Temple and Schur bounds for Cu₄ as a cubane

All 4 sites are Cu²⁺ (s = 1/2). H = Σ J Sᵢ·Sⱼ over 6 bonds (model values, cm⁻¹):
J = 120 on 1–3
J = 110 on 2–3
J = 100 on 1–2, 1–4, 2–4, 3–4
Bound E(S), the lowest energy of total spin S, and find the ground state's spin.

Bounds are rounded outwards (lower ones down, upper ones up), and the squared elements w and the terms of Schur's sum are rounded up. Errors and differences come from the printed numbers.

With S(…) summing spins, H is H₀ = 120 S₁·S₃ + 100 S(1,3)·S₄ + 100 S(1,3,4)·S₂ plus V = 10 S₂·S₃. If S(1,3) and S(1,3,4) have spins a and b, H₀ has Kambe's levels ε = 10 a(a+1) + 50 S(S+1) − 165. Also 10 S₂·S₃ ≥ −10×(1/2)×(1/2 + 1) = −7.5.

By Weyl, a sector's nth level is at least its nth ε − 7.5; ρ is this bound for n = 2. Its first Kambe state has ⟨H⟩ = η ≥ E, where each bond of V adds J × projection factors × the dot product of the groups it joins. V's squared elements w to other states follow from 6j symbols, and only nonzero ones are listed. Temple gives E ≥ η − Σw/(ρ − η) if η < ρ. The Schur complement gives E ≥ L if L < ρ and Σ w/(ε − 7.5 − L) ≤ η − L.

S = 1, 3 multiplets: (a, b) = (0, 1/2) at ε = −65, (1, 1/2) at −45, (1, 3/2) at −45.
  η = −65 + 0 = −65, and ρ = −52.5.
  To (1, 1/2) at −45: w = 10²×1/48 < 2.084
  To (1, 3/2) at −45: w = 10²×1/6 < 16.67
  Temple: E ≥ −65 − 18.754/12.5 ≥ −66.51.
  Schur: L = −66.36 works, as 2.084/13.86 + 16.67/13.86 ≤ 0.151 + 1.203 = 1.354 ≤ 1.36.

S = 0, 2 multiplets: (a, b) = (0, 1/2) at ε = −165, (1, 1/2) at −145.
  η = −165 + 0 = −165, and ρ = −152.5.
  To (1, 1/2) at −145: w = 10²×3/16 = 18.75
  Temple: E ≥ −165 − 18.75/12.5 ≥ −166.50.
  Schur: L = −166.36 works, as 18.75/13.86 ≤ 1.353 ≤ 1.36.

Diagonalization certifies −66.161 ≤ E(1) ≤ −66.160. Errors from that upper end, relative to η − E ≈ −65 + 66.16 = 1.16, with Schur and Ritz keeping the lowest Kambe states exactly:
  Weyl: ≥ −72.5 (547%)
  Temple: ≥ −66.51 (30%)
  1 state: ≥ −66.36 (17%), ≤ −65 (100%)

For other spins Weyl gives E(2) ≥ 147.5 from (1, 3/2). So S = 0 is lowest, by between −66.161 + 165 = 98.839 and −66.16 + 166.36 = 100.2 cm⁻¹.